From DQ towards DQG, one inequality at a time: ClBF⁺, (6e, 6o)

The model geometry is linear, with these bond lengths in Å: B–F 1.23; B–Cl 1.61. H is the Coulomb Hamiltonian of 6 electrons in the 6 natural orbitals of a ¹A₁ CASSCF/cc-pVDZ solution, with 12 inner orbitals (8 a₁, 2 b₁, 2 b₂) kept full. This finite model is defined by its integrals in double precision, and its lower bounds say nothing about the continuum.

Orbitals (C2v labels; main atomic weights; outer means beyond the valence shells):
1 (a₁): σ(B–F); F 2p 76%, B 2p 12%
2 (b₁), 3 (b₂): F 2pπ
4 (b₁), 5 (b₂): partly outer F pπ
6 (a₁): σ*(B–F); B 2s 29%, B 2p 19%, non-valence 32%

The determinant Φ with occupations |222000⟩ lies at −583.3784 hartree. E is H's lowest singlet eigenvalue, in millihartree (mEh) from there, and −E will be called the correlation energy. Starting from the DQ lower bound, how much does each short violated inequality of type G buy?

Energy bounds are rounded outwards (lower ones down, upper ones up). The gaps and percentages that follow come from the printed numbers.

⟨H⟩ is linear in the one- and two-electron density matrices (the moments), so its minimum under conditions that every state obeys is a lower bound, here certified in interval arithmetic. The minimizing moments are called the optimum. With annihilators a, occupations n = a†a and their total N, ⟨B†B⟩ ≥ 0 for any linear combination B of monomials aa (D), a†a† (Q) or a†a (G). The moments are spin-invariant, and obey the sum rules ⟨X(N − 6)⟩ = ⟨XS_z⟩ = 0 for X = 1 or a†a.

Full CI (55 ¹A₁ functions) gives a state Ψ with the leading weights |222000⟩ 0.969, |211110⟩ 0.0068, |112101⟩ 0.0058, |121011⟩ 0.0058, |202200⟩ 0.0040, |220020⟩ 0.0040 and occupations 1.980, 1.978, 1.978, 0.022, 0.022, 0.020. Ψ proves E ≤ −105.118 and is numerically exact, so a lower bound's gap to that is its own slack. DQ gives E ≥ −632.3, a gap of 502% of the correlation energy, and DQG gives E ≥ −106.938 (1.7%, in 0.04 s). Each step below finds a few monomials that expose a violation in the last optimum, imposes the condition on all their combinations (a small block of its matrix), and minimizes again. Progress is given as a share of the way from DQ to DQG. Moments are uncertified, and those of the DQ optimum include the occupations 1.854, 1.852, 1.852, 0.148, 0.148, 0.146.

Step 1. The optimum violates G on orbitals 1 [σ(B–F)], 2 [F 2pπ], 4 [partly outer F pπ] and 6 [σ*(B–F)]. Take B₁ = a†₆↓a₁↓, B₂ = a†₄↑a₂↑ and B₃ = a†₁↑a₆↑.
rounded mean of | Ψ | DQ
B₁†B₁ = n₁↓(1−n₆↓) = n₁↓ − n₁↓n₆↓ | 0.989 | 0.927
B₂†B₂ = n₂↑(1−n₄↑) = n₂↑ − n₂↑n₄↑ | 0.989 | 0.926
B₃†B₃ = (1−n₁↑)n₆↑ = n₆↑ − n₁↑n₆↑ | 0.010 | 0.073
B₁†B₂ = a†₁↓a₆↓a†₄↑a₂↑ = −a†₁↓a†₄↑a₆↓a₂↑ | −0.007 | −0.001
B₁†B₃ = a†₁↓a₆↓a†₁↑a₆↑ = a†₁↑a†₁↓a₆↓a₆↑ | −0.062 | −0.260
B₂†B₃ = a†₂↑a₄↑a†₁↑a₆↑ = −a†₁↑a†₂↑a₆↑a₄↑ | 0.031 | 0.259
For B = B₁ − B₂ + 3B₃, the last column gives ⟨B†B⟩ = 0.927 + 0.926 + 9×0.073 + 2×0.001 − 6×0.260 − 6×0.259 = −0.602, against 1.524 in Ψ. Then E ≥ −594.3, up by 38.0, and 7.2% of the way.

Step 2. The optimum violates G on orbitals 1 [σ(B–F)], 2, 3 [F 2pπ], 4, 5 [partly outer F pπ] and 6 [σ*(B–F)]. Take B₁ = a†₅↓a₃↓, B₂ = a†₄↓a₂↓ and B₃ = a†₁↑a₆↑.
rounded mean of | Ψ | after step 1
B₁†B₁ = n₃↓(1−n₅↓) = n₃↓ − n₃↓n₅↓ | 0.989 | 0.928
B₂†B₂ = n₂↓(1−n₄↓) = n₂↓ − n₂↓n₄↓ | 0.989 | 0.924
B₃†B₃ = (1−n₁↑)n₆↑ = n₆↑ − n₁↑n₆↑ | 0.010 | 0.071
B₁†B₂ = a†₃↓a₅↓a†₄↓a₂↓ = −a†₃↓a†₄↓a₅↓a₂↓ | 0.009 | 0.002
B₁†B₃ = a†₃↓a₅↓a†₁↑a₆↑ = −a†₁↑a†₃↓a₆↑a₅↓ | 0.044 | 0.304
B₂†B₃ = a†₂↓a₄↓a†₁↑a₆↑ = −a†₁↑a†₂↓a₆↑a₄↓ | 0.044 | 0.286
For B = B₁ + B₂ − 3B₃, the last column gives ⟨B†B⟩ = 0.928 + 0.924 + 9×0.071 + 2×0.002 − 6×0.304 − 6×0.286 = −1.045, against 1.558 in Ψ. Then E ≥ −537.9, up by 56.4, and 18% of the way.

Step 3. The optimum violates G on orbitals 1 [σ(B–F)], 2, 3 [F 2pπ], 4, 5 [partly outer F pπ] and 6 [σ*(B–F)]. Take B₁ = a†₅↑a₃↑, B₂ = a†₂↓a₄↓ and B₃ = a†₁↑a₆↑.
rounded mean of | Ψ | after step 2
B₁†B₁ = n₃↑(1−n₅↑) = n₃↑ − n₃↑n₅↑ | 0.989 | 0.924
B₂†B₂ = (1−n₂↓)n₄↓ = n₄↓ − n₂↓n₄↓ | 0.010 | 0.076
B₃†B₃ = (1−n₁↑)n₆↑ = n₆↑ − n₁↑n₆↑ | 0.010 | 0.075
B₁†B₂ = a†₃↑a₅↑a†₂↓a₄↓ = a†₂↓a†₃↑a₅↑a₄↓ | −0.046 | −0.246
B₁†B₃ = a†₃↑a₅↑a†₁↑a₆↑ = −a†₁↑a†₃↑a₆↑a₅↑ | 0.031 | 0.262
B₂†B₃ = a†₄↓a₂↓a†₁↑a₆↑ = −a†₁↑a†₄↓a₆↑a₂↓ | −0.007 | 0.052
For B = B₁ + 2B₂ − 2B₃, the last column gives ⟨B†B⟩ = 0.924 + 4×0.076 + 4×0.075 − 4×0.246 − 4×0.262 − 8×0.052 = −0.920, against 0.817 in Ψ. Then E ≥ −497.9, up by 40.0, and 26% of the way.

Step 4. The optimum violates G on orbitals 1 [σ(B–F)], 2, 3 [F 2pπ], 4, 5 [partly outer F pπ] and 6 [σ*(B–F)]. Take B₁ = a†₄↓a₂↓, B₂ = a†₁↑a₆↑ and B₃ = a†₃↓a₅↓.
rounded mean of | Ψ | after step 3
B₁†B₁ = n₂↓(1−n₄↓) = n₂↓ − n₂↓n₄↓ | 0.989 | 0.935
B₂†B₂ = (1−n₁↑)n₆↑ = n₆↑ − n₁↑n₆↑ | 0.010 | 0.084
B₃†B₃ = (1−n₃↓)n₅↓ = n₅↓ − n₃↓n₅↓ | 0.010 | 0.063
B₁†B₂ = a†₂↓a₄↓a†₁↑a₆↑ = −a†₁↑a†₂↓a₆↑a₄↓ | 0.044 | 0.215
B₁†B₃ = a†₂↓a₄↓a†₃↓a₅↓ = a†₂↓a†₃↓a₅↓a₄↓ | −0.036 | −0.241
B₂†B₃ = a†₆↑a₁↑a†₃↓a₅↓ = −a†₃↓a†₆↑a₅↓a₁↑ | −0.007 | 0.086
For B = B₁ − 2B₂ + 2B₃, the last column gives ⟨B†B⟩ = 0.935 + 4×0.084 + 4×0.063 − 4×0.215 − 4×0.241 − 8×0.086 = −0.989, against 0.805 in Ψ. Then E ≥ −457.3, up by 40.6, and 33% of the way.

Step 5. The optimum violates G on orbital 2 [F 2pπ]. For B = a†₂↑a₂↓, B†B = (1−n₂↑)n₂↓ = n₂↓ − n₂↑n₂↓ has the mean 0.006 in Ψ, but −0.026 in that optimum. Then E ≥ −452.3, up by 5.0, and 34% of the way.

Step 6. The optimum violates G on orbitals 1 [σ(B–F)], 3 [F 2pπ], 5 [partly outer F pπ] and 6 [σ*(B–F)]. Take B₁ = a†₅↓a₃↓, B₂ = a†₆↑a₁↑ and B₃ = a†₃↑a₅↑.
rounded mean of | Ψ | after step 5
B₁†B₁ = n₃↓(1−n₅↓) = n₃↓ − n₃↓n₅↓ | 0.989 | 0.948
B₂†B₂ = n₁↑(1−n₆↑) = n₁↑ − n₁↑n₆↑ | 0.989 | 0.929
B₃†B₃ = (1−n₃↑)n₅↑ = n₅↑ − n₃↑n₅↑ | 0.010 | 0.052
B₁†B₂ = a†₃↓a₅↓a†₆↑a₁↑ = −a†₃↓a†₆↑a₅↓a₁↑ | −0.007 | −0.002
B₁†B₃ = a†₃↓a₅↓a†₃↑a₅↑ = a†₃↑a†₃↓a₅↓a₅↑ | −0.064 | −0.251
B₂†B₃ = a†₁↑a₆↑a†₃↑a₅↑ = −a†₁↑a†₃↑a₆↑a₅↑ | 0.031 | 0.212
For B = B₁ − B₂ + 3B₃, the last column gives ⟨B†B⟩ = 0.948 + 0.929 + 9×0.052 + 2×0.002 − 6×0.251 − 6×0.212 = −0.429, against 1.512 in Ψ. Then E ≥ −429.4, up by 22.9, and 39% of the way.

Step 7. The optimum violates G on orbitals 1 [σ(B–F)], 3 [F 2pπ], 5 [partly outer F pπ] and 6 [σ*(B–F)]. Take B₁ = a†₆↓a₁↓, B₂ = a†₁↑a₆↑ and B₃ = a†₃↑a₅↑.
rounded mean of | Ψ | after step 6
B₁†B₁ = n₁↓(1−n₆↓) = n₁↓ − n₁↓n₆↓ | 0.989 | 0.929
B₂†B₂ = (1−n₁↑)n₆↑ = n₆↑ − n₁↑n₆↑ | 0.010 | 0.071
B₃†B₃ = (1−n₃↑)n₅↑ = n₅↑ − n₃↑n₅↑ | 0.010 | 0.052
B₁†B₂ = a†₁↓a₆↓a†₁↑a₆↑ = a†₁↑a†₁↓a₆↓a₆↑ | −0.062 | −0.188
B₁†B₃ = a†₁↓a₆↓a†₃↑a₅↑ = −a†₁↓a†₃↑a₆↓a₅↑ | 0.044 | 0.206
B₂†B₃ = a†₆↑a₁↑a†₃↑a₅↑ = −a†₃↑a†₆↑a₅↑a₁↑ | −0.008 | 0.025
For B = B₁ + 2B₂ − 2B₃, the last column gives ⟨B†B⟩ = 0.929 + 4×0.071 + 4×0.052 − 4×0.188 − 4×0.206 − 8×0.025 = −0.355, against 0.709 in Ψ. Then E ≥ −423.7, up by 5.7, and 40% of the way.

Step 8. The optimum violates G on orbitals 2, 3 [F 2pπ] and 4, 5 [partly outer F pπ]. Take B₁ = a†₄↓a₂↓, B₂ = a†₃↓a₅↓ and B₃ = a†₂↑a₄↑.
rounded mean of | Ψ | after step 7
B₁†B₁ = n₂↓(1−n₄↓) = n₂↓ − n₂↓n₄↓ | 0.989 | 0.953
B₂†B₂ = (1−n₃↓)n₅↓ = n₅↓ − n₃↓n₅↓ | 0.010 | 0.052
B₃†B₃ = (1−n₂↑)n₄↑ = n₄↑ − n₂↑n₄↑ | 0.010 | 0.047
B₁†B₂ = a†₂↓a₄↓a†₃↓a₅↓ = a†₂↓a†₃↓a₅↓a₄↓ | −0.036 | −0.188
B₁†B₃ = a†₂↓a₄↓a†₂↑a₄↑ = a†₂↑a†₂↓a₄↓a₄↑ | −0.064 | −0.210
B₂†B₃ = a†₅↓a₃↓a†₂↑a₄↑ = −a†₂↑a†₅↓a₄↑a₃↓ | 0.007 | −0.015
For B = B₁ + 2B₂ + 2B₃, the last column gives ⟨B†B⟩ = 0.953 + 4×0.052 + 4×0.047 − 4×0.188 − 4×0.210 − 8×0.015 = −0.363, against 0.725 in Ψ. Then E ≥ −403.6, up by 20.1, and 44% of the way.

Step 9. The optimum violates G on orbitals 1 [σ(B–F)], 2, 3 [F 2pπ], 4, 5 [partly outer F pπ] and 6 [σ*(B–F)]. Take B₁ = a†₅↓a₃↓, B₂ = a†₆↑a₁↑ and B₃ = a†₂↑a₄↑.
rounded mean of | Ψ | after step 8
B₁†B₁ = n₃↓(1−n₅↓) = n₃↓ − n₃↓n₅↓ | 0.989 | 0.947
B₂†B₂ = n₁↑(1−n₆↑) = n₁↑ − n₁↑n₆↑ | 0.989 | 0.937
B₃†B₃ = (1−n₂↑)n₄↑ = n₄↑ − n₂↑n₄↑ | 0.010 | 0.041
B₁†B₂ = a†₃↓a₅↓a†₆↑a₁↑ = −a†₃↓a†₆↑a₅↓a₁↑ | −0.007 | 0.003
B₁†B₃ = a†₃↓a₅↓a†₂↑a₄↑ = a†₂↑a†₃↓a₅↓a₄↑ | −0.046 | −0.182
B₂†B₃ = a†₁↑a₆↑a†₂↑a₄↑ = −a†₁↑a†₂↑a₆↑a₄↑ | 0.031 | 0.178
For B = B₁ − B₂ + 4B₃, the last column gives ⟨B†B⟩ = 0.947 + 0.937 + 16×0.041 − 2×0.003 − 8×0.182 − 8×0.178 = −0.346, against 1.536 in Ψ. Then E ≥ −391.9, up by 11.7, and 46% of the way.

Step 10. The optimum violates G on orbitals 1 [σ(B–F)], 2 [F 2pπ], 4 [partly outer F pπ] and 6 [σ*(B–F)]. Take B₁ = a†₆↓a₁↓, B₂ = a†₁↑a₆↑ and B₃ = a†₂↑a₄↑.
rounded mean of | Ψ | after step 9
B₁†B₁ = n₁↓(1−n₆↓) = n₁↓ − n₁↓n₆↓ | 0.989 | 0.941
B₂†B₂ = (1−n₁↑)n₆↑ = n₆↑ − n₁↑n₆↑ | 0.010 | 0.059
B₃†B₃ = (1−n₂↑)n₄↑ = n₄↑ − n₂↑n₄↑ | 0.010 | 0.050
B₁†B₂ = a†₁↓a₆↓a†₁↑a₆↑ = a†₁↑a†₁↓a₆↓a₆↑ | −0.062 | −0.190
B₁†B₃ = a†₁↓a₆↓a†₂↑a₄↑ = −a†₁↓a†₂↑a₆↓a₄↑ | 0.044 | 0.158
B₂†B₃ = a†₆↑a₁↑a†₂↑a₄↑ = −a†₂↑a†₆↑a₄↑a₁↑ | −0.008 | 0.025
For B = B₁ + 2B₂ − 2B₃, the last column gives ⟨B†B⟩ = 0.941 + 4×0.059 + 4×0.050 − 4×0.190 − 4×0.158 − 8×0.025 = −0.215, against 0.709 in Ψ. Then E ≥ −387.9, up by 4.0, and 47% of the way.

Some later steps, taken in the same way:
step | type | the block's lowest eigenvalue | E ≥ | of the way | gap over −E
15 | G | −0.0099 | −381.6 | 48% | 263%
20 | G | −0.0082 | −378.4 | 48% | 260%
30 | G | −0.0011 | −376.2 | 49% | 258%
37 | G | −0.000043 | −376.2 | 49% | 258%

At step 10, withdrawing the block of step 1, 2, 3, 4, 5, 6, 7, 8, 9 or 10 would cost 9.8, 44.3, 37.3, 21.7, under 0.1, 31.5, 6.9, 30.1, 14.7 or 4.0 mEh. After step 37 the search finds nothing more to add. After step 37, the whole matrix still has an eigenvalue of −0.46 in G.